Dicke model of 20 + 20 qubits with a diamagnetic term and a direct dipole coupling

Qubits with Pauli matrices X, Y, Z form groups of N = 20 and 20, and Σₛ sums over group s. They couple to an untruncated mode through q = a + a† and yₛ = ΣₛXᵢ/√Nₛ. In units of a's quantum,
H = a†a + 0.125Σ₁Zᵢ + 0.25Σ₂Zᵢ + 0.1q² + 0.2qy₁ + 0.25qy₂ − 0.1y₁².
Enclose the ground energy E over all spin sectors, and ⟨q²⟩.

Bounds are rounded outwards (lower ones down, upper ones up), and product states' energies are rounded up. Gaps come from the printed numbers.

With |A|² = A†A, a†a = |a − a†|²/4 + q²/4 − 1/2, so the commuting coordinates x = (q, y₁, y₂) have the potential xᵀKx/4, with K = [1.4, 0.4, 0.5; 0.4, −0.4, 0; 0.5, 0, 0]. The qubits' splittings are Δ = 0.25, 0.5. If each group were an oscillator (Holstein–Primakoff), the squared frequencies would be the eigenvalues of diag(1, 0.25, 0.5)(K + diag(0, 0.25, 0.5)), so z³ − 1.6125z² + 0.123125z + 0.0184375 = 0 and z ≈ −0.0742, 0.163, 1.52. A negative root means that ⟨X⟩ = 0 is unstable at large N, so there is no estimate. A product state with ⟨X⟩ = 0.891, 0.357, and each mode in its best Gaussian state, gives E ≤ −8.3441. Ritz's method on 7936 permutation-symmetric states about it gives E ≤ −8.3804, a gain of C ≈ 0.0363.

From below, subtract |A|²/4 for one operator A on each mode and each qubit, as if the ground state were a Gaussian in x.
For a: A = (a − a†) + 1.164q + 0.371y₁ + 0.317y₂. Its commutator leaves (1.164 − 1)/2 = 0.082.
For a qubit of group 1: A = −icY + 0.756(X − y₁/√20) + (0.062q + 0.055y₁ − 0.045y₂)/√20. Its own X has the weight 0.756 + (0.055 − 0.756)/20 = 0.72095, so c = 0.25/0.72095 ≈ 0.346765 makes the commutator supply 0.125Z. In the sum over the group, Σ(X − y/√N)² = N − y² and its cross terms cancel, so the group costs 20(c² + 0.756²)/4 ≤ 3.459.
For a qubit of group 2: A = −icY + 0.736(X − y₂/√20) + (0.202q − 0.174y₁ + 0.662y₂)/√20. Its own X has the weight 0.736 + (0.662 − 0.736)/20 = 0.7323, so c = 0.5/0.7323 ≈ 0.68278, and the cost is 20(c² + 0.736²)/4 ≤ 5.0395.
Let W's rows be the linear forms in x that end each A. What is left of K is
K + diag(0, 0.756², 0.736²) − WᵀW = [0.000456, −0.000106, 0.000078; −0.000106, 0.000594, 0.000056; 0.000078, 0.000056, 0.000938].
That is positive semidefinite, with the nonzero pivots 4.6e-4, 5.7e-4, 9.2e-4, so E ≥ 0.082 − 3.459 − 5.0395 = −8.4165.

With more digits, and with parts of W left out:
restriction | lower bound | gap/C | time
no x in the mode's A (adiabatic) | −8.942 | 15 | 20 ms
W diagonal | −9.103 | 20 | 20 ms
no q in the qubits' A | −8.425 | 1.2 | 20 ms
no y in the mode's A | −8.864 | 13 | 20 ms
no restriction | −8.4124 | 0.88 | 20 ms

Re-optimized squares give H + 0.05q² ≥ −8.2501 and H − 0.05q² ≥ −8.6429. Subtracting E ≤ −8.3804 and dividing shows 2.606 ≤ ⟨q²⟩ ≤ 5.25 in the ground state, where a's vacuum has 1.

With one thing changed, and C taken afresh in each row:
change | product state's ⟨X⟩ | its energy | oscillator estimate | E | gap/C
mode–qubit couplings × 0.25 | 0.764, 0.014 | −7.751 | unstable | [−7.796, −7.762] | 3.1
× 0.5 | 0.794, 0.062 | −7.824 | unstable | [−7.875, −7.840] | 2.2
× 0.75 | 0.84, 0.166 | −7.988 | unstable | [−8.048, −8.014] | 1.3
× 1.5 | 0.96, 0.779 | −10.402 | unstable | [−10.467, −10.431] | 1.2
× 2 | 0.983, 0.926 | −14.663 | unstable | [−14.710, −14.678] | 2.1
each N × 4 | 0.897, 0.359 | −33.591 | unstable | [−33.658, −33.626] | 0.91
each N × 20 | 0.899, 0.359 | −168.245 | unstable | [−168.312, −168.281] | 0.86